Bound states of a waveguide junction with three leads

← A · · · ·
· B · C · ↑
D E F G H I
· J · K · ↓
· L · · · ·

The lettered columns are 1, 2, 2, 2, 2 and 2 wide, and the rows, from the top, 1, 1, 1, 1 and 2 high. Each arrow continues its row or column to infinity. With hard walls, bound the eigenvalues λₙ of −∇² below the continuum.

Bounds are rounded outwards (lower ones down, upper ones up). Gaps and binding energies come from the printed numbers.

The leads are 1 and 2 wide, so the continuum's edge is π²/4 = 2.467401. Hersch's method gives each shared border its own number p, and adds p∫ψ² over that border to the energy on one side and −p∫ψ² on the other, which changes nothing in total. Each piece then separates into intervals with these Robin coefficients at their ends (∞ at walls), and λ₁ is at least the lowest piece's level. The table gives each interval's two coefficients and its ground state, with rounded constants and coordinates measured within the piece, and adds up the exact levels, each rounded down.

piece | x ends: ground state | y ends: ground state | level ≥
A | (2.75, ∞): sin(1.34(2−x)) | (−0.82, ∞): sin(0.722(1−y)) | 1.805 + 0.520 = 2.325
B | (∞, ∞): sin(πx/2) | (−0.54, 0.82): sinh(0.386(1−y) + 0.51) | 2.467 − 0.150 = 2.317
C | (∞, ∞): sin(πx/2) | (−1.05, ∞): sinh(0.389(1−y)) | 2.467 − 0.152 = 2.315
D | (∞, −2.77): sinh(2.75x) | (∞, ∞): sin(πy) | −7.548 + 9.869 = 2.321
E | (2.77, 2.75): sin(1.17x + 0.40) | (0.48, 0.54): cos(0.969y − 0.46) | 1.368 + 0.938 = 2.306
F | (−2.75, −0.11): cosh(2.75(2−x) − 0.040) | (∞, ∞): sin(πy) | −7.564 + 9.869 = 2.305
G | (0.11, 2.74): sin(0.730(2−x) + 0.26) | (1.05, 1.05): cos(1.33y − 0.67) | 0.532 + 1.779 = 2.311
H | (−2.74, −1.67): cosh(2.74(2−x) − 0.71) | (∞, ∞): sin(πy) | −7.510 + 9.869 = 2.359
I | (1.67, ∞): sin(1.25(2−x)) | (0.4, 0.4): cos(0.866y − 0.43) | 1.561 + 0.749 = 2.310
J | (∞, ∞): sin(πx/2) | (0.6, −0.48): sinh(0.402y + 0.81) | 2.467 − 0.162 = 2.305
K | (∞, ∞): sin(πx/2) | (∞, −1.05): sinh(0.389y) | 2.467 − 0.152 = 2.315
L | (∞, ∞): sin(πx/2) | (∞, −0.6): sinh(0.395y) | 2.467 − 0.157 = 2.310

The lead at A, with p = −2.75, has π² − 2.75² ≥ 2.307 and the leads at I, with p = −0.4, have π²/4 − 0.4² ≥ 2.307. So λ₁ ≥ 2.305.

Cutting off a lead 1.5 widths down with a Robin wall of coefficient κ leaves a tail that costs at least its threshold minus κ². So λₙ is at least the smaller of that and the cut region's n-th level, which finite elements bound by Lehmann–Goerisch. The same functions, with tails that decay at the rate κ, give upper bounds. Binding is the edge minus the upper bound.

n | widest lead's κ | lower | upper | binding/edge | gap/binding
1 | 0.1992 | 2.42765 | 2.42771 | 1.61% | 0.15%
2 | 0.1366 | 2.44854 | 2.44868 | 0.76% | 0.75%

Neumann cuts at the arrows' tails (Robin ones in narrower leads) leave level 3 at or above 3.037, so exactly two levels lie below the edge. The maps give the trial probabilities in percent (uncertified), with the sign of ψ, or ± where both signs matter.

n = 1, with 82% in the leads:
 · <1  ·  ·  ·  ·
 · <1  · <1  ·  ·
<1 <1 <1 <1 <1 18
 · <1  · <1  ·  ·
 · <1  ·  ·  ·  ·

n = 2, with under 1% in the leads:
  ·  +3   ·   ·   ·   ·
  · +19   ·  <1   ·   ·
 +1 +41  +1  <1  <1  <1
  · +25   ·  <1   ·   ·
  · +10   ·   ·   ·   ·